Quadrupole sum rules for the m = 3 state of planar hydrogen, and the bounds that they give

In atomic units and the continuum, H = −½∇² − 1/r in the plane, and ψ is its nodeless state with m = 3, of energy E = −2/49. The operator W = (x + iy)² raises its angular momentum by 2. Let w be the weights of the normalized Wψ on the levels of H, continuum included, and ω their energies above E, in units of 2|E|. From the sums t_k = Σw/ωᵏ, bound the weight C in the continuum; and J = Σwω/(ω² + ν²), this channel's part of the response at the imaginary frequency iν with ν = 1/5. Bounds are rounded outwards. Widths are taken from the printed bounds; other table entries, intermediate steps and diagnostics use unrounded values.

With s = 2r/7, the reduced radial function of Wψ is g = s^(11/2) e⁻ˢ, with the moments ⟨s⁻²⟩ = 2/55, ⟨s⁻¹⟩ = 2/11, ⟨s⟩ = 6, ⟨s²⟩ = 39 and ⟨s³⟩ = 273. In its channel, K = (H − E)/(2|E|) acts as K sʲg = [(j + 2)sʲ⁻¹ − ½j(j + 10)sʲ⁻²]g. Its lowest levels are ω₁ = ½(1 − (7/11)²) = 36/121 and ω₂ = ½(1 − (7/13)²) = 60/169, and the continuum starts at ½. Since Kg = 2g/s, t₋₁ = 4/11 and t₋₂ = 8/55.

Inverse powers stay polynomial (Dalgarno–Lewis). Matching from the top power down gives K⁻¹g = (11/12 + s/3)g, K⁻²g = (253/144 + 23s/36 + s²/12)g and K⁻³g = (36817/8640 + 3347s/2160 + 347s²/1440 + s³/60)g. So t₁ = 11/12 + 2 = 35/12, t₂ = ‖K⁻¹g‖²/‖g‖² = 121/144 + 11/3 + 13/3 = 1273/144, and likewise t₃ = 47531/1728, t₄ = 1807849/20736 and t₅ = 348451459/1244160. All sums to t₁₈ take 34 ms in exact arithmetic. They are moments in u = 1/ω, which lies between 0 and 121/36. Gauss's rule with k free nodes matches 2k moments, and Radau's, with one more node fixed, matches 2k + 1. If a function's next derivative keeps one sign, so does the error of either.

The continuum is u ≤ 2. Under the weights w, u has mean 35/12 and variance 1273/144 − (35/12)² = 1/3. By Cantelli, C ≤ (1/3)/(1/3 + (11/12)²) = 48/169 ≈ 0.2841. With k = 2, the rule that has a node at 2 puts the rounded weights 0.0004 at −1.680, 0.2777 at 2.000 and 0.7219 at 3.272 (a node may lie outside the spectrum). Its weight below 2, without and with that node, encloses C (Chebyshev–Markov–Stieltjes). The width is that node's weight.
k | last sum used | lower | upper | width/C
1 | t₂ | 0 | 0.285 | 314%
2 | t₄ | 0.000 | 0.279 | 307%
3 | t₆ | 0.023 | 0.192 | 186%
4 | t₈ | 0.029 | 0.178 | 164%
5 | t₁₀ | 0.036 | 0.166 | 143%
6 | t₁₂ | 0.048 | 0.143 | 105%
The closed-form spectrum gives C = 0.0907676 to six digits (uncertified).

J is the integral of v/(1 + v/25) over v = u², with weights wω whose moments are t₋₁, t₁, t₃, …; these rules are its Padé approximants. The mean is t₁/t₋₁ = 385/48, and the function is concave, so J ≤ (35/12)/(1 + 77/240) = 700/317 ≈ 2.209. The odd derivatives are positive, so a node at v = 0 gives a lower bound, with no use of the gap. The other node is t₃/t₁ = 47531/5040, so J ≥ (35/12)/(1 + 47531/126000) = 367500/173531 ≈ 2.117.
k | last sum used | Radau | Gauss | width/J
1 | t₃ | 2.117 | 2.209 | 4.3%
2 | t₇ | 2.13170 | 2.13240 | 0.033%
3 | t₁₁ | 2.1317870 | 2.1317912 | 0.00020%
4 | t₁₅ | 2.131787483 | 2.131787504 | 9.9×10⁻⁷%
The closed-form spectrum gives J = 2.13179 to six digits (uncertified).